Weighted clusters for the spin-1/2 J–Q model on the bilayer triangular lattice, J = (1, 0.5), Q = 2

Spins 1/2 sit on the infinite bilayer triangular lattice. Its 2D cell has two sites (A1, A2), and A1(1,0) is A1 shifted by (1,0) cells. Each cell's seven bonds form two symmetry classes:
class 1, J₁ = 1: A1–A1(1,0), A1–A1(0,1), A1–A1(1,−1), A2–A2(1,0), A2–A2(0,1), A2–A2(1,−1) (in a layer, making separate nets)
class 2, J₂ = 0.5: A1–A2 (rungs, making dimers)
H = Σ J Sᵢ·Sⱼ − Q Σ R counts each bond once, with Q = 2 and ħ = 1. Each cell has a term R on the rings A1–A1(0,1)–A2(0,1)–A2, A1–A1(1,−1)–A2(1,−1)–A2 and A1–A1(1,0)–A2(1,0)–A2. On a ring 1–2–3–4, R = Π₁₂Π₃₄ + Π₁₄Π₂₃, with the singlet projector Πᵢⱼ = 1/4 − Sᵢ·Sⱼ. Bound the ground-state energy per site, e.

Bounds are rounded outwards (lower ones down, upper ones up). Gaps and percentages come from the printed numbers.

Let c₁, c₂ be the means of ⟨S·S⟩ over each class and r that of ⟨R⟩ over the rings. Then e = 3c₁ + 0.25 c₂ − 3r. One bond has S·S = −3/4, 1/4 at total spin 0, 1, with levels −0.75, 0.25 in class 1; −0.375, 0.125 in class 2. R lies between 0 and 3/2. Term by term, e ≥ −3 × 0.75 − (1/2) × 0.375 − (3/2) × 3 = −6.9375.

Any state bounds e from above. These repeat a unit along the given cell vectors, perhaps with commuting or disjoint gates on top, so that interval arithmetic can evaluate them on the infinite lattice.
optimized unit | repeated by | e ≤
six unentangled spins | (1,1) (1,−2) | −1.6093
one 16-site cluster | (3,−2) (1,2) | −4.0315
one 16-site cluster joined by two 4-site and two 3-site gates | (3,−2) (1,2) | −4.0316

For Anderson's cluster bound, spread one cell's total couplings, 6 for c₁, 0.5 for c₂ and −6 for r, over the matching terms in a cluster, to make an operator W. Averaged over its symmetry copies, ⟨W⟩ = 2e in the ground state, so e ≥ λ/2 for its lowest eigenvalue λ. The weights can be tuned, and other terms added with weights that cancel over equivalent places, since neither changes that average. These are six of 42 clusters tried with tuned weights, each the best trade-off of bound and simplicity in its size range, except V, picked as a weaker contrast:
I, a class-1 bond with four of its ten neighbours: A1, A1(1,0), A1(0,1), A1(1,−1), A2, A2(1,0)
II, a square with four of its 16 neighbours: A1, A2, A2(1,0), A1(1,0), A1(0,1), A1(1,−1), A1(0,−1), A1(−1,1)
III, A1 with its seven neighbours and three further sites: A1, A1(−1,0), A1(0,−1), A1(−1,1), A1(1,0), A1(0,1), A1(1,−1), A2, A2(−1,0), A2(0,−1), A2(−1,1)
IV, A1 with its seven neighbours and four further sites: A1, A1(−1,0), A1(0,−1), A1(−1,1), A1(1,0), A1(0,1), A1(1,−1), A2, A2(0,−1), A2(−1,1), A2(0,1), A2(1,−1)
V, A1 with six of its seven neighbours and six further sites: A1, A1(1,0), A1(−1,0), A1(0,1), A1(0,−1), A1(1,−1), A1(−1,1), A2(1,0), A2(−1,0), A2(0,1), A2(0,−1), A2(1,−1), A2(−1,1)
VI, a class-2 bond with its twelve neighbours: A1, A2, A1(1,0), A1(−1,0), A1(0,1), A1(0,−1), A2(1,0), A2(−1,0), A2(0,1), A2(0,−1), A1(1,−1), A1(−1,1), A2(1,−1), A2(−1,1)

The table has certified lower bounds on e, with the number of free weights in brackets. The gap is from a row's best bound to the best trial state's energy, relative to 3.6566, that state's depth below the infinite-temperature energy −0.375.
cluster | sites | bonds by class | equal weights | tuned weights | added pair terms | added four-site terms | gap | seconds
I | 6 | 6+2 | −5.1657 | −4.3935 (2) | −4.3924 (3) | −4.3402 (4) | 8.4% | 0.1
II | 8 | 10+2 | −5.3889 | −4.2143 (6) | −4.1917 (12) | −4.1764 (57) | 4.0% | 0.4
III | 11 | 17+4 | −4.4112 | −4.1221 (13) | −4.1080 (29) | not run | 2.1% | 2
IV | 12 | 18+5 | −4.2829 | −4.1184 (7) | −4.1077 (16) | not run | 2.1% | 1
V | 13 | 18+6 | −4.4380 | −4.2775 (2) | −4.2693 (5) | −4.2486 (75) | 5.9% | 9
VI | 14 | 24+7 | −4.2342 | −4.1076 (3) | −4.1075 (4) | not run | 2.1% | 2
On VI, tuned weights close 62% of the gap from −4.2342 and added pair terms 0.049%. The 12 sites of IV beat the 13 of V by 0.1409.

Number the sites of VI from 1 to 14. Each row's terms share its weight evenly.
for | terms | equal weight | mean in a ground state of that W | tuned weight
c₁ | 1–3, 1–4, 1–5, 1–6, 1–11, 1–12, 2–7, 2–8, 2–9, 2–10, 2–13, 2–14 | 3 | −0.060 | 4.7
c₁ | 3–5, 3–11, 4–6, 4–12, 5–12, 6–11, 7–9, 7–13, 8–10, 8–14, 9–14, 10–13 | 3 | −0.130 | 1.3
c₂ | 1–2 | 1/14 | −0.711 | 6.3
c₂ | 3–7, 4–8, 5–9, 6–10, 11–13, 12–14 | 3/7 | −0.701 | −5.8
r | 1–3–7–2, 1–5–9–2, 1–11–13–2, 4–1–2–8, 6–1–2–10, 12–1–2–14 | −3 | 1.223 | −6.6
r | 4–6–10–8, 4–12–14–8, 5–3–7–9, 6–11–13–10, 11–3–7–13, 12–5–9–14 | −3 | 1.293 | 0.6
Equal weights let c₁ be −0.130 on 3–5 but −0.060 on the equivalent 1–3. Tuning gives these two terms the weights 0.11 and 0.39, and both means become −0.058 in a mixture of the tuned W's lowest states. For total Sᶻ = 0, 1, 2, 3, 4, W's lowest levels are −8.2152, −8.1173, −7.9613, −7.6803, −7.2304, and no other sector goes below the least of them. With these rounded weights, interval Cholesky factorization proves W ≥ −8.2152, so e ≥ −4.1076.

The best lower bound is the table's entry for VI with added pair terms, whose certificate isn't printed. So −4.1075 ≤ e ≤ −4.0316, which is 2.4223 to 2.4982 below the unentangled state's −1.6093. Diagonalizing 18 sites with periods (3,0) (0,3) gives an uncertified −4.0931.
uncertified mean | optimum of cluster VI | best trial state | difference × coefficient in e
c₁ | −0.0578 | −0.0305 | 0.0819
c₂ | −0.7251 | −0.7366 | −0.0029
r | 1.2510 | 1.2520 | −0.0030
The last column adds up to 0.0760, which differs from cluster VI's gap of 0.0759 owing to rounding.

Retuning cluster IV, without added terms, at other values of Q gives these bounds, beside its uncertified means:
Q | e ≥ | c₁ | c₂ | r
0.5 | −1.3653 | −0.12 | −0.64 | 1.13
1 | −2.2563 | −0.08 | −0.70 | 1.22
1.5 | −3.1818 | −0.07 | −0.72 | 1.24
2.5 | −5.0598 | −0.05 | −0.73 | 1.26
3 | −6.0039 | −0.05 | −0.73 | 1.26
4 | −7.8960 | −0.05 | −0.73 | 1.26
Used as a trial state at another Q, the original ground state has energy e + (−1.5 r)(Q − 2), which can't be below that row's bound. Since e ≤ −4.0316, Q = 4 gives r ≤ (−7.8960 + 4.0316)/(−3) ≤ 1.289 and Q = 0.5 gives r ≥ (−1.3653 + 4.0316)/2.25 ≥ 1.185.